Moment hierarchy for the transverse-field Ising antiferromagnet on a four-coordinated trigonal net, J = (1, 1), h = 0.8

Spins 1/2 with Pauli matrices X, Y, Z sit on an infinite four-coordinated trigonal net. Its 3D cell has six sites (A1 to A6), and A4(1,0,0) is A4 shifted by (1,0,0) cells. Each cell's twelve bonds form two symmetry classes:
class 1, J₁ = 1: A1–A5, A1–A6, A2–A3, A2–A4(1,0,0), A3–A4, A5–A6(−1,0,0) (making chains)
class 2, J₂ = 1: A1–A2, A1–A2(0,0,1), A3–A6(0,−1,0), A3–A6(−1,0,−1), A4–A5, A4–A5(0,−1,0) (making chains)
H = Σ J ZᵢZⱼ − h Σ Xᵢ counts each bond once, with h = 0.8. Bound the ground-state energy per site, e.

Bounds and proved ranges are rounded outwards (lower ends down, upper ends up). Gaps and percentages come from the printed numbers.

Let z₁, z₂ be the means of ⟨ZZ⟩ over each class and x that of ⟨X⟩ over the sites. Then e = z₁ + z₂ − 0.8 x. A site's X term anticommutes with its half of its bonds, of norm 2. Their squares add, so e ≥ −√(0.8² + 2²) ≥ −2.1541.

Any state bounds e from above. These repeat a unit along the given cell vectors, perhaps with commuting or disjoint gates on top, so that interval arithmetic can evaluate them on the infinite lattice.
optimized unit | repeated by | e ≤
six unentangled spins | (1,0,0) (0,1,0) (0,0,1) | −1.4654
six spins with 12 commuting gates exp(−iθSᶻSᶻ), one a bond, in local axes | (1,0,0) (0,1,0) (0,0,1) | −1.4704
one 16-site and one 8-site cluster | (1,0,1) (1,0,−1) (1,−2,1) | −1.4681
one 16-site and one 8-site cluster joined by six 4-site gates | (1,0,1) (1,0,−1) (1,−2,1) | −1.4708

The matrix ⟨P†Q⟩ over any list of operators is positive semidefinite in every state. A ground state averaged over symmetries keeps its energy, so entries can be equated under translations and 12 point operations, and many vanish or coincide by spin symmetries and time reversal. Optimizing over the remaining entries, or moments, is a semidefinite program, whose dual certificate is verified in interval arithmetic. The list is centred on A1, with 1 included, and reach is the sum of an operator's sites' distances from the centre, in bonds. For example, with A1, A5, A2, A6 as sites 0 to 3, the matrix's real part includes
P \ Q | Z₀ | Z₁ | Z₂ | Z₃ | iY₀
Z₀ | 1 | z₁ | z₂ | z₁ | x
Z₁ | z₁ | 1 | ⟨Z₁Z₂⟩ | ⟨Z₁Z₃⟩ | 0
Z₂ | z₂ | ⟨Z₁Z₂⟩ | 1 | ⟨Z₂Z₃⟩ | 0
Z₃ | z₁ | ⟨Z₁Z₃⟩ | ⟨Z₂Z₃⟩ | 1 | 0
iY₀ | x | 0 | 0 | 0 | 1

rung | operators added (how many) | moments | e ≥ | relative gap to −1.4708 | uncertified z₁, z₂, x | seconds
1 | X, Y, Z to reach 1 (15); H's own bond strings to reach 1 (4) | 25 | −2.0998 | 43% | −0.95, −0.95, 0.25 | <0.1
2 | X, Y, Z to reach 2 (51) | 116 | −1.6325 | 11% | −0.48, −0.88, 0.33 | <0.1
3 | other Pauli strings on bonds to reach 1 (32) | 228 | −1.6151 | 9.8% | −0.48, −0.90, 0.30 | <0.1
4 | products of spins two steps apart to reach 2 (162) | 1128 | −1.5268 | 3.8% | −0.47, −0.74, 0.40 | 0.8
5 | three-spin products to reach 2 (162) | 1163 | −1.5189 | 3.3% | −0.46, −0.74, 0.40 | 1
6 | H's own bond strings to reach 4 (21); products of spins two steps apart to reach 3 (252) | 3705 | −1.4858 | 1.0% | −0.33, −0.83, 0.41 | 14
Three-spin products live on connected triples.

Starting from rung 5's −1.5189, each group of operators is either dropped or extended by one shell, and the extensions' gains were used to choose rung 6:
operators | e ≥ if dropped | next reach (how many) | moments | e ≥ if extended
X, Y, Z | −1.5201 | not run | – | –
H's own bond strings | −1.5189 | 3 (16) | 1516 | −1.4961
other Pauli strings on bonds | −1.5217 | not run | – | –
products of spins two steps apart | −1.5275 | 3 (252) | 3185 | −1.4875
three-spin products | −1.5268 | not run | – | –
Dropping products of spins two steps apart costs most, 0.0086 or 18% of that rung's gap. Of the extensions that were run, that of products of spins two steps apart gains most, 0.0314 or 65% of that rung's gap.

Rung 6 raises the −2.1541 found by hand to −1.4858, with a separate certificate that isn't printed. So −1.4858 ≤ e ≤ −1.4708, which is 0.0054 to 0.0204 below the unentangled state's −1.4654. Diagonalizing 12 sites with periods (1,0,1) (1,−1,0) (0,1,−1) gives an uncertified −1.4849. Minimizing and maximizing a mean under rung 5 and e ≤ −1.4708 bounds it too.
symmetry-averaged mean | rung 6, uncertified | best trial state | proved range
z₁ | −0.332 | −0.319 | −0.663 to −0.291
z₂ | −0.828 | −0.868 | −0.935 to −0.488
x | 0.407 | 0.354 | 0.173 to 0.603
ZZ on A1–A3 (2 steps) | 0.304 | not run | 0.195 to 0.433
ZZ on A1–A5(1,0,0) (2 steps) | −0.263 | not run | −0.343 to 0.441
ZZ on A1–A6(0,−1,0) (3 steps) | −0.301 | not run | −0.564 to 0.075
ZZ on A1–A2(0,1,0) (3 steps) | −0.664 | not run | not run
ZZ on A1–A1(0,1,0) (4 steps) | 0.686 | not run | not run

At other values of h, rung 5 and a state with commuting gates, its repeating unit and angles chosen afresh for each row, give these bounds, beside the rung's uncertified means:
h | e ≥ | e ≤ | relative gap | z₁ | z₂ | x | ZZ on A1–A3
0.2 | −1.3745 | −1.3416 | 2.5% | −0.57 | −0.79 | 0.09 | 0.37
0.4 | −1.4018 | −1.3669 | 2.6% | −0.54 | −0.78 | 0.19 | 0.36
0.6 | −1.4499 | −1.4096 | 2.9% | −0.50 | −0.77 | 0.29 | 0.36
1 | −1.6073 | −1.5501 | 3.7% | −0.43 | −0.69 | 0.49 | 0.32
1.2 | −1.7132 | −1.6489 | 3.9% | −0.40 | −0.63 | 0.57 | 0.29
1.6 | −1.9718 | −1.9008 | 3.7% | −0.34 | −0.48 | 0.72 | 0.21